Heat-bath dynamics of the paths of a 3-state Markov chain

A doubly infinite sequence of the letters a, b, c is a stationary Markov chain, whose transition matrix is [[1,2,2], [3,1,1], [2,2,1]]/5. At rate 1 each site is redrawn given all the others. Bound the generator's gap Δ in equilibrium.

All bounds are rounded outwards (lower ones down, upper ones up). The percentage width comes from the printed bounds, as does the percentage after “at least”, which is rounded down.

Minus the generator is H = Σhᵢ, with projectors hᵢ = 1 − (conditional average over site i). In each context, with a dot for that site, the odds of a:b:c are
1:6:4 in a·a
1:1:2 in a·b
1:1:1 in a·c
3:3:2 in b·a
6:1:2 in b·b
6:1:1 in b·c
1:3:1 in c·a
2:1:1 in c·b
4:2:1 in c·c

Path coupling gives Δ ≥ κ if a one-site difference between two copies always heals faster, by κ, than it spreads. The difference heals at rate 1, and spreads at the total variation by which it shifts a neighbour's law. When the site beyond is a, b, c, that is:
difference | left | right | worst total
a/b | 13/44, 7/24, 7/20 | 25/88, 5/12, 5/12 | 23/30
a/c | 8/33, 3/8, 13/35 | 9/55, 1/4, 5/21 | 5/8
b/c | 1/6, 7/72, 3/28 | 9/40, 1/6, 5/28 | 47/120
So κ = 1 − 23/30 = 7/30.

H² is H plus anticommutators, and only nearby ones can be negative. They obey {hᵢ,hⱼ} ≥ −c(hᵢ + hⱼ), with c the largest canonical correlation below 1 between the two sites, given the rest. The leading cases, one for each nonzero value:
context | joint weights | c²
a··a | [[1,6,4], [6,6,4], [4,12,4]] | 11616x² − 1009x + 15 = 0, x = 0.06782
a··b | [[1,1,2], [6,1,2], [4,2,2]] | 19008x² − 2044x + 25 = 0, x = 0.09346
a··c | [[1,1,1], [6,1,1], [4,2,1]] | 22176x² − 2329x + 25 = 0, x = 0.09289
b··a | [[3,18,12], [3,3,2], [2,6,2]] | 5632x² − 520x + 5 = 0, x = 0.08143
b··b | [[6,6,12], [6,1,2], [4,2,2]] | 82944x² − 11392x + 75 = 0, x = 0.1304
b··c | [[6,6,6], [6,1,1], [4,2,1]] | 32256x² − 4264x + 25 = 0, x = 0.1260
c··a | [[1,6,4], [3,3,2], [1,3,1]] | 61600x² − 6619x + 75 = 0, x = 0.09458
c··b | [[2,2,4], [6,1,2], [2,1,1]] | 20160x² − 3028x + 25 = 0, x = 0.1414
c··c | [[4,4,4], [12,2,2], [4,2,1]] | 4704x² − 691x + 5 = 0, x = 0.1393
So c ≤ 0.377: H² ≥ (1 − 2c)H gives Δ ≥ 0.246.

The transfer matrix on a, b, c is [[1,2,2], [3,1,1], [2,2,1]]/5. From (5x + 1)²(x − 1) = 0 its top eigenvalue is 1, with left vector (7, 6, 5) and right (1, 1, 1). So P(aa) = 7/90, P(ab) = 7/45, P(ac) = 7/45, P(ba) = 1/5, P(bb) = 1/15, P(bc) = 1/15, P(ca) = 1/9, P(cb) = 1/9, P(cc) = 1/18.

Upper bounds. A test function Σₓe^(ikx)uₓ gives Δ ≤ f/S, its Dirichlet form over its variance, per site. Below, [w] is 1 where the string w occurs and 0 elsewhere. For u = [a] at k = π, f sums probability × rate × |change|² over one direction of each move that contributes: a(b→a)a 7/75 × 1/11 × 1; a(b→a)b 7/225 × 1/4 × 1; a(b→a)c 7/225 × 1/3 × 1; a(c→a)a 14/225 × 1/11 × 1; a(c→a)b 14/225 × 1/4 × 1; a(c→a)c 7/225 × 1/3 × 1; b(b→a)a 1/25 × 3/8 × 1; b(b→a)b 1/75 × 2/3 × 1; b(b→a)c 1/75 × 3/4 × 1; b(c→a)a 2/75 × 3/8 × 1; b(c→a)b 2/75 × 2/3 × 1; b(c→a)c 1/75 × 3/4 × 1; c(b→a)a 1/15 × 1/5 × 1; c(b→a)b 1/45 × 1/2 × 1; c(b→a)c 1/45 × 4/7 × 1; c(c→a)a 1/45 × 1/5 × 1; c(c→a)b 1/45 × 1/2 × 1; c(c→a)c 1/90 × 4/7 × 1. S is the Fourier sum of the covariances at all distances. The best few distinct bounds from each length of string, with k the best multiple of π/2 or π/3 for each u:
u | mean | covariance at distance 0, 1, … | k | S | f | Δ ≤
[a] | 7/18 | 77/324, −119/1620, 161/8100 | π | 7/16 | 0.189 | 0.432
[b] | 1/3 | 2/9, −2/45, 2/225 | π | 1/3 | 0.1942 | 0.583
[a] − [b] | 1/18 | 233/324, −347/1620, 461/8100 | π | 187/144 | 0.578 | 0.446
[a] − [c] | 1/9 | 53/81, −59/405, 13/405 | π | 37/36 | 4651/8316 | 0.545
[ab] | 7/45 | 266/2025, −49/2025, 133/10125 | π | 49/225 | 1294/7425 | 0.801
[ba] | 1/5 | 4/25, −1/25, 1/125 | π | 13/50 | 323/1650 | 323/429
[aba] | 7/75 | 476/5625, −49/5625, 77/5625 | π | 1057/7500 | 0.1341 | 0.952
[bab] | 2/25 | 46/625, −4/625, 8/625 | π | 74/625 | 0.126 | 1.07
Optimizing u on 2, 3, 4, 5 sites (6, 18, 54, 162 parameters, 0.1 s) gives Δ ≤ 0.4233, 0.4222, 0.4222, 0.4222 at k = π.

Lower bounds. Let εₘ be the least nonzero level of m consecutive terms with the worst fixed boundary. Terms more than 1 apart commute, so their products are ≥ 0, and ‖h‖ ≤ 1. Squaring the block and adding its translates, as Knabe did, then gives Δ ≥ (mεₘ − 1)/(m − 1). Gosset and Mozgunov's weights j(m + 1 − j) on the terms give (35/32)(ε₅ − 1/7) at m = 5. A semidefinite program also finds a γ for which H² − γH splits into positive m-term pieces and positive distant products, so Δ ≥ γ.
m | largest matrix | εₘ ≥ | that boundary | Knabe | Gosset–Mozgunov | unknowns in the program | γ | seconds
2 | 9 | 0.6239 | c…b | 0.2478 | 0.2478 | 27 | 0.406 | 0.04
3 | 27 | 0.5221 | c…b | 0.283 | 0.308 | 324 | 0.4204 | 0.1
4 | 81 | 0.4852 | c…b | 0.3136 | 0.339 | – | not run | 0.03
5 | 243 | 0.4657 | c…b | 0.332 | 0.353 | – | not run | 0.3

So 0.4204 ≤ Δ ≤ 0.4222, a width of 0.43% of the upper bound. The level ε₅ exceeds Δ by at least 10%.